Exactly solvable pieces for the spin-1/2 Heisenberg model on the pendant-spin square-kagome lattice, J = (1, 1, −1/2, 1/2)

Spins 1/2 sit on the infinite square-kagome lattice with one extra site hanging from every site. Its 2D cell has twelve sites (A1, A2, B1 to B4, C1, C2, D1 to D4), and B3(0,−1) is B3 shifted by (0,−1) cells. Each cell's 18 bonds form four symmetry classes:
class 1, J₁ = 1: A1–B1, A1–B2, A1–B3(0,−1), A1–B4(0,−1), A2–B1(−1,0), A2–B2, A2–B3(−1,0), A2–B4 (making a connected net)
class 2, J₂ = 1: B1–B2, B1–B3, B2–B4, B3–B4 (making squares)
class 3, J₃ = −1/2: A1–C2, A2–C1 (to the pendant sites, making dimers)
class 4, J₄ = 1/2: B1–D1, B2–D3, B3–D4, B4–D2 (to the pendant sites, making dimers)
H = Σ J Sᵢ·Sⱼ counts each bond once, with ħ = 1. Bound the ground-state energy per site, e.

Decimal bounds are rounded outwards (lower ones down, upper ones up). Gaps and percentages come from the printed numbers.

Let cₖ be the mean of ⟨S·S⟩ over class k. The classes have 2/3, 1/3, 1/6 and 1/3 bonds per site, so e = (2/3)c₁ + (1/3)c₂ − (1/12)c₃ + (1/6)c₄. An operator inequality on a small piece, averaged over its symmetry copies, constrains c₁, c₂, c₃ and c₄ in any state. Minimizing e under such constraints gives a lower bound. A piece's sites are numbered as listed, and a sum of spins shares its letter with its quantum number.

Single bonds allow −3/4 ≤ c₁, c₂, c₃, c₄ ≤ 1/4, so e ≥ −43/48, with the optimum c = (−3/4, −3/4, 1/4, −3/4).

Stars.
(a) On the four-arm star {A1, B1, B2, B3(0,−1), B4(0,−1)}, K = S₂+S₃+S₄+S₅ and T = S₁+K give S₁·K = (1/2)T(T+1) − (1/2)K(K+1) − 3/8, with minimum −3/2 at (K, T) = (2, 3/2) (next −1 at (1, 1/2), then 0 at (0, 1/2)). Its four bonds of class 1 give 4c₁ ≥ −3/2, which the last optimum's −3 violates.
(b) On the five-arm star {B1, A1, B2, B3, D1, A2(1,0)}, K = S₂+…+S₆ and T = S₁+K give S₁·K = (1/2)T(T+1) − (1/2)K(K+1) − 3/8, with minimum −7/4 at (K, T) = (5/2, 2) (next −5/4 at (3/2, 1), then −3/4 at (1/2, 0)). Its bonds 1–2, 1–6 (class 1), 1–3, 1–4 (class 2) and 1–5 (class 4) give 2c₁ + 2c₂ + c₄ ≥ −7/4, which the last optimum's −15/4 violates.
By c₃ ≤ 1/4, (a) and (b), e = (1/12)(−c₃) + (1/12)(4c₁) + (1/6)(2c₁ + 2c₂ + c₄) ≥ −1/48 − 1/8 − 7/24 = −7/16, now at c = (−3/8, −3/8, 1/4, −1/4).

Simplices.
(c) On the triangle {A1, B1, B2}, T = S₁+S₂+S₃ gives S₁·S₂ + S₁·S₃ + S₂·S₃ = (1/2)T(T+1) − 9/8, with minimum −3/4 at T = 1/2 (next 3/4 at 3/2). Its bonds 1–2, 1–3 (class 1) and 2–3 (class 2) give 2c₁ + c₂ ≥ −3/4, which the last optimum's −9/8 violates.
By c₃ ≤ 1/4, c₄ ≥ −3/4 and (c), e = (1/12)(−c₃) + (1/6)c₄ + (1/3)(2c₁ + c₂) ≥ −1/48 − 1/8 − 1/4 = −19/48, now at c = (−1/4, −1/4, 1/4, −3/4).

Complete multipartite pieces gain nothing, as c = (−1/4, −1/4, 1/4, −3/4) still satisfies the one inequality kept for these pieces: 4c₂ ≥ −2, from equal weights on the square {B1, B4, B2, B3} (opposite corners first).

Pieces with weighted inner bonds.
(d) On the 5-site piece {B1, D1, A2(1,0), A1, B2}, K = S₄+S₅, L = S₂+S₃+K and T = S₁+L give 2S₁·L + S₄·S₅ = T(T+1) − L(L+1) + (1/2)K(K+1) − 3/2, with minimum −11/4 at (K, L, T) = (0, 1, 1/2) and (1, 2, 3/2) (next −7/4 at (1, 1, 1/2)). Its bonds 1–3, 1–4, 4–5 (class 1), 1–5 (class 2) and 1–2 (class 4), counted with their weights, give 5c₁ + 2c₂ + 2c₄ ≥ −11/4, which the last optimum's −13/4 violates.
(e) On the bow tie {A1, B1, B2, B3(0,−1), B4(0,−1)}, K = S₂+S₃, L = S₄+S₅, M = K+L and T = S₁+M give 2S₁·M + S₄·S₅ + S₂·S₃ = T(T+1) − M(M+1) + (1/2)L(L+1) + (1/2)K(K+1) − 9/4, with minimum −5/2 at (K, L, M, T) = (0, 1, 1, 1/2) and (1, 1, 2, 3/2) (next −3/2 at (0, 0, 0, 1/2) and (1, 1, 1, 1/2)), up to swapping like groups of sites. Its bonds 1–2, 1–3, 1–4, 1–5 (class 1) and 2–3, 4–5 (class 2), counted with their weights, give 8c₁ + 2c₂ ≥ −5/2, which the last optimum's −5/2 just meets.
(f) On the 6-site piece {B1, D1, A1, B2, B3, A2(1,0)}, K = S₃+S₄, L = S₅+S₆, M = S₂+K+L and T = S₁+M give 2S₁·M + S₅·S₆ + S₃·S₄ = T(T+1) − M(M+1) + (1/2)L(L+1) + (1/2)K(K+1) − 9/4, with minimum −3 at (K, L, M, T) = (0, 0, 1/2, 0), (0, 1, 3/2, 1) and (1, 1, 5/2, 2) (next −2 at (0, 1, 1/2, 0) and (1, 1, 3/2, 1)), up to swapping like groups of sites. Its bonds 1–3, 1–6, 3–4, 5–6 (class 1), 1–4, 1–5 (class 2) and 1–2 (class 4), counted with their weights, give 6c₁ + 4c₂ + 2c₄ ≥ −3, which the last optimum's −4 violates.
By c₃ ≤ 1/4, (d), (e) and (f), e = (1/12)(−c₃) + (1/42)(5c₁ + 2c₂ + 2c₄) + (1/42)(8c₁ + 2c₂) + (5/84)(6c₁ + 4c₂ + 2c₄) ≥ −1/48 − 11/168 − 5/84 − 5/28 = −109/336, now at c = (−9/28, 1/28, 1/4, −17/28).

Trial states give upper bounds.
Point the spins in a plane, with A1 at 0°, A2 at 0°, B1 at 120°, B2 at 240°, B3 at 240°, B4 at 120°, C1 at 0°, C2 at 0°, D1 at 300°, D2 at 300°, D3 at 60°, D4 at 60° in every cell. Then c₁ = (1/4)cos 120°, c₂ = (1/4)cos 120°, c₃ = (1/4)cos 0° and c₄ = (1/4)cos 180°, so e ≤ −3/16 = −0.1875.
Put B2, B3, D1 and D2 down and A1, A2, B1, B4, C1, C2, D3 and D4 up in every cell. Then 4 of 8, 4 of 4, 0 of 2 and 4 of 4 bonds are antiparallel, so c = (0, −1/4, 1/4, −1/4) and e ≤ −7/48 < −0.1458.
On each antiparallel bond, with i up and j down, now apply exp(−2iθ SˣᵢSʸⱼ), and write s = sin θ, u = cos θ. These gates commute, and a partner of spin S shortens a site's mean spin by u^(2S). Summing 2S over a site's partners gives m = 2 (A1, A2), 3 (B1, B4), 5 (B2, B3), 0 (C1, C2) and 1 (D1, D2, D3, D4). With g = uᵐ⁻¹, a gated bond's ⟨S·S⟩ is multiplied by gᵢgⱼ + s(gᵢ + gⱼ), and any other's by u^(2S) for each partner that its ends don't share:
  c₁ = (1/8)u³ − (1/8)u⁵ − (1/8)su − (1/8)su⁴
  c₂ = −(1/4)u⁶ − (1/4)su² − (1/4)su⁴
  c₃ = (1/4)u²
  c₄ = −(1/8)u² − (1/8)u⁴ − (1/4)s − (1/8)su² − (1/8)su⁴
At s = 0.36, c ≈ (−0.06292, −0.31137, 0.21760, −0.36676) and e ≤ −0.2249.
Or isolate the bonds {A1, B1}, {A2, B2} and {B3, B4}, repeated in every cell, and leave the other six spins unpolarized. Rotation-averaged ground states make all other bonds vanish. So e ≤ (−3 × 3/4)/12 = −3/16 = −0.1875.

Each row keeps the pieces above it, except in the last column. Gaps run from the exact fractions above to the −0.2249 of the gated state, relative to its magnitude.
pieces added | inequalities kept for these pieces (the strongest for each left side) | e ≥ | gap | e ≥ from these and single bonds
single bonds | 8 | −0.8959 | 298% | −0.8959
stars | 17 | −0.4375 | 95% | −0.4375
simplices | 1 | −0.3959 | 76% | −0.3959
complete multipartite pieces | 1 | −0.3959 | 76% | −0.8125
pieces with weighted inner bonds | 25 | −0.3245 | 44% | −0.3245
The last column also rests on:
  for complete multipartite pieces, e = (2/3)c₁ + (1/12)(−c₃) + (1/6)c₄ + (1/12)(4c₂) ≥ −1/2 − 1/48 − 1/8 − 1/6 = −13/16
Of the inequalities kept in all rows together, 37 aren't printed above, as no bound in the table needs them.

So −0.3245 ≤ e ≤ −0.2249. The gated state leaves slack 0.0324 in c₃ ≤ 1/4, 1.0791 in (d), 1.3739 in (e) and 0.6435 in (f). Multiplied by 1/12, 1/42, 1/42 and 5/84, that is 3%, 26%, 33% and 38% of the gap of 0.0996. With e ≤ −0.2249, single bonds and the lettered inequalities force c₁ ≥ −0.375.